The vorticity at which a superconducting disc nucleates in a non-uniform field

The linearized Ginzburg–Landau operator H = (−i∇ − A)² acts on the continuum disc r < 1, with ∂ψ/∂r = 0 at r = 1. The field is B = 4 + 4r², plus a line of 0.5 flux quanta at the centre, where ψ vanishes, so A_φ = 0.5/r + 2r + r³. Which angular factor e^(imφ) has the lowest level E, and what is E?

Bounds, including those on the potential, are rounded outwards (lower ones down, upper ones up). Gaps come from the printed numbers.

The enclosed flux is Φ = 0.5 + 2r² + r⁴ quanta, and sector m has the potential (m − Φ)²/r². Since 0.5 ≤ Φ ≤ 3.5, any m < 0 or m > 4 has a higher potential everywhere than the nearer of those two, and can't be lowest. Put x = r² and write the radial function as r^|m − 0.5| f(x). For f > 0 obeying the boundary conditions, a sector's lowest level lies within the range of Hf/f (Barta). When its numerator and denominator are expanded in x^j(1 − x)^(n − j), with n the larger degree, Hf/f is a weighted mean of the ratios of their coefficients. Numerical solutions suggest separating the sectors at 2.81.

The potential alone exceeds 4.4 for m = 0.

m = 1: Hf = −4x f″ − 6f′ − (2 − 3x − 4x² − x³)f, with f′(1) = −(1/4)f(1).
  f = 81 − 64x + 29x² − 3x³ + x⁴, f′ = −64 + 58x − 9x² + 4x³,
  Hf/f = (222 − 209x + 200x² − 154x³ + 41x⁴ + 20x⁵ + x⁶ + x⁷)/(81 − 64x + 29x² − 3x³ + x⁴).
The ratios are 222/81 ≈ 2.74, 1345/503 ≈ 2.67, 3608/1346 ≈ 2.68, 5481/2017 ≈ 2.72, 5015/1834 ≈ 2.73, 2746/1016 ≈ 2.70, 848/319 ≈ 2.66, 122/44 ≈ 2.77, all below 2.81.

m = 2: Hf = −4x f″ − 10f′ − (6 − x − 4x² − x³)f, with f′(1) = −(3/4)f(1).
  f = 29 − 26x + 10x² − x³, f′ = −26 + 20x − 3x²,
  Hf/f = (86 − 95x + 84x² − 59x³ + 13x⁴ + 6x⁵ − x⁶)/(29 − 26x + 10x² − x³).
The ratios are 86/29 ≈ 2.97, 421/148 ≈ 2.84, 899/315 ≈ 2.85, 1047/359 ≈ 2.92, 680/232 ≈ 2.93, 232/81 ≈ 2.86, 34/12 ≈ 2.83, all above 2.81.

m = 3: Hf = −4x f″ − 14f′ − (10 + x − 4x² − x³)f, with f′(1) = −(5/4)f(1).
  f = 12 − 11x + 3x², f′ = −11 + 6x,
  Hf/f = (34 − 10x + 29x² − 35x³ + x⁴ + 3x⁵)/(12 − 11x + 3x²).
The ratios are 34/12 ≈ 2.83, 160/49 ≈ 3.27, 329/79 ≈ 4.16, 332/63 ≈ 5.27, 148/25 ≈ 5.92, 22/4 ≈ 5.50, all above 2.81.

m = 4: Hf = −4x f″ − 18f′ − (14 + 3x − 4x² − x³)f, with f′(1) = −(7/4)f(1).
  f = 15 − 15x + 4x², f′ = −15 + 8x,
  Hf/f = (60 − 11x + 49x² − 57x³ + x⁴ + 4x⁵)/(15 − 15x + 4x²).
The ratios are 60/15 ≈ 4.00, 289/60 ≈ 4.82, 605/94 ≈ 6.44, 624/72 ≈ 8.67, 290/27 ≈ 10.74, 46/4 ≈ 11.50, all above 2.81.

So the ground state has m = 1. Polynomials fitted to flatten Hf/f about the numerical energies, checked exactly, for it and for m = 2, which lies about 0.172 higher:
degree | E ≥ | E ≤ | m = 2 level ≥ | ≤ | E's gap/splitting | seconds
3 | 2.65 | 2.77 | 2.849 | 2.917 | 0.70 | 0.01
4 | 2.695 | 2.725 | 2.869 | 2.892 | 0.17 | 0.02
6 | 2.70884 | 2.70902 | 2.880660 | 2.880736 | 0.0010 | 0.02
8 | 2.7089278 | 2.7089299 | 2.88069832 | 2.88069892 | 1.2e-5 | 0.02
11 | 2.70892887838 | 2.70892887930 | 2.88069862150 | 2.88069862177 | 5.3e-9 | 0.03

The candidate sectors' lowest levels are about 7.717 (m = 0), 2.709 (m = 1), 2.881 (m = 2), 4.997 (m = 3) and 9.207 (m = 4). The commutator bound H ≥ B would claim 4, which is false here: it omits a boundary term.

The lowest sector as B is scaled, with the flux line fixed:
factor | m | lower | upper
0.3 | 1 | 0.9596 | 0.9597
0.55 | 1 | 1.1816 | 1.1817
0.85 | 1 | 2.0562 | 2.0563
1 | 1 | 2.7089 | 2.7090
1.1 | 2 | 3.0592 | 3.0593